Closed-walk bounds for the Γ-matrix Kitaev model on the bilayer Cairo pentagonal lattice, K = (1, 1, 1, 1)

Spins 3/2, each with five anticommuting Hermitian matrices Γ that square to 1, sit on the infinite bilayer Cairo pentagonal lattice. Its 2D cell has twelve sites (A1 to A4, B1 to B8), and B7(0,−1) is B7 shifted by (0,−1) cells. Each cell's 26 bonds form four symmetry classes:
class 1, K₁ = 1: A1–B1, A1–B2, A1–B3, A1–B7(0,−1), A2–B4, A2–B5(0,1), A2–B6, A2–B8(1,0), A3–B1(1,0), A3–B2, A3–B3(1,1), A3–B7, A4–B4, A4–B5(−1,0), A4–B6(0,−1), A4–B8 (in a layer, making separate nets)
class 2, K₂ = 1: B1–B7, B2–B3(1,0), B4–B5, B6–B8 (in a layer, making dimers)
class 3, K₃ = 1: A1–A4, A2–A3 (rungs, making dimers)
class 4, K₄ = 1: B1–B8, B2–B4, B3–B5(−1,0), B6–B7 (rungs, making dimers)
A site uses a different Γ for each of its bonds in H = Σ K ΓᵢΓⱼ. Bound the ground-state energy per site, e, without assuming a flux sector.

Bounds are rounded outwards (lower ones down, upper ones up), and any percentage after “over” down. Gaps come from the printed bounds.

Kitaev's mapping turns H into free Majorana fermions with conserved bond signs uᵢⱼ = −uⱼᵢ = ±1. For the best signs, e = −⟨|ε|⟩/2, averaged over the eigenvalues ε of Mᵢⱼ = iKuᵢⱼ. Row sums show |ε| ≤ 5. The moments μₙ = ⟨εⁿ⟩ count closed walks, and odd loops cancel against their reverses. Let w₁, w₂, w₃, w₄, w₅, w₆ be the mean product of iu around these loops, from −1 (π flux) to 1:
w₁: A1–A4–B8–B1, eight squares a cell
w₂: B1–B7–B6–B8, two squares a cell
w₃: A1–A4–B8–B6–B7–B1, eight hexagons a cell
w₄: A1–B1–B8–A4–B4–B2, eight hexagons a cell
w₅: A1–A4–B4–A2–A3–B2, four hexagons a cell
w₆: A1–B2–B4–A4–B5(−1,0)–B3, four hexagons a cell
With ΣK² = 5 at A1 and 4 at B1,
  μ₂ = 13/3
  μ₄ = 101/3 + (16/3)w₁ + (4/3)w₂
  μ₆ = 937/3 + 112w₁ + 24w₂ + 8w₃ + 8w₄ + 4w₅ + 4w₆
  μ₈ = 3171 + (5408/3)w₁ + (1072/3)w₂ + 224w₃ + 224w₄ + (368/3)w₅ + 112w₆ + (304/3)v
where −1 ≤ v ≤ 1 averages the 76 further loops a cell that 8 steps can trace.

Cauchy–Schwarz gives e ≥ −√μ₂/2 ≥ −1.0409. An even polynomial that touches t = |ε| from above at 3/2 and 3 uses more:
  8019 + 6075t² − 432t⁴ + 16t⁶ − 13122t = (2t − 3)²(t − 3)²(99 + 36t + 4t²) ≥ 0.
Averaging gives 13122⟨|ε|⟩ ≤ 74392/3 − 512w₁ − 192w₂ + 128w₃ + 128w₄ + 64w₅ + 64w₆, which is at most 77656/3, at w₁ = −1, w₂ = −1, w₃ = 1, w₄ = 1, w₅ = 1 and w₆ = 1. So e ≥ −19414/19683 > −0.9864.

For a trial sector, take u = 1 along each bond as listed, but −1 on A2–B8(1,0), A3–B1(1,0), B4–B5, A1–A4 and B6–B7, repeated in every cell. Then w₁ = −1, w₂ = −1, w₃ = 1, w₄ = 1, w₅ = 1 and w₆ = 1, and this sector has μ₄ = 27 and μ₆ = 601/3. Hölder's inequality gives e ≤ −√(μ₂³/μ₄)/2 ≤ −0.8680, and polynomials under |ε| of degree 8, 12 and 60 give −0.9692, −0.9794 and −0.9826. An uncertified band sum is −0.9826.

Any even polynomial above |ε| on [0, 5] bounds e from below once every loop is given its worst flux. A linear program picks one of each degree, and Sturm's theorem checks it. The last two columns describe the uncertified optimum, and like the gap they use the loop relations.
degree | loop types | e ≥ | with loop relations | relative gap to −0.9826 | touches at t | w₁, w₂, w₃, w₄
2 | 0 | −1.0409 | −1.0409 | 5.9% | 2.1 | –
4 | 2 | −1.0204 | −1.0204 | 3.8% | 2.0, 5.0 | −1, −1
6 | 6 | −0.9856 | −0.9856 | 0.31% | 1.5, 2.8 | −1, −1, 1, 1
8 | 16 | −0.9851 | −0.9851 | 0.25% | 1.4, 2.8, 5.0 | −1, −1, 1, 1
10 | 84 | −0.9851 | −0.9831 | 0.051% | 1.3, 2.2, 2.9 | −0.99, −0.99, 1, 1
12 | 428 | −0.9851 | −0.9829 | 0.031% | 1.3, 1.9, 2.9, 5.0 | −1, −1, 1, 1
The 11416 loop relations at degree 12 are among the linear inequalities that follow when two loops' signs fix that of a third.

The best lower bound is the table's entry for degree 12 with loop relations, from a separate polynomial that isn't printed. So −0.9829 ≤ e ≤ −0.9826. At degree 12 with the loop relations, w₁ ≥ −0.98 would force e ≥ −0.9825, so over 99% of those squares have π flux; and w₂ ≥ −0.97 would force e ≥ −0.9823, so over 98% of those squares have π flux; and w₃ ≤ 0.97 would force e ≥ −0.9823, so over 98% of those hexagons have zero flux. Only w₁, w₂ and w₃ were tested in this way.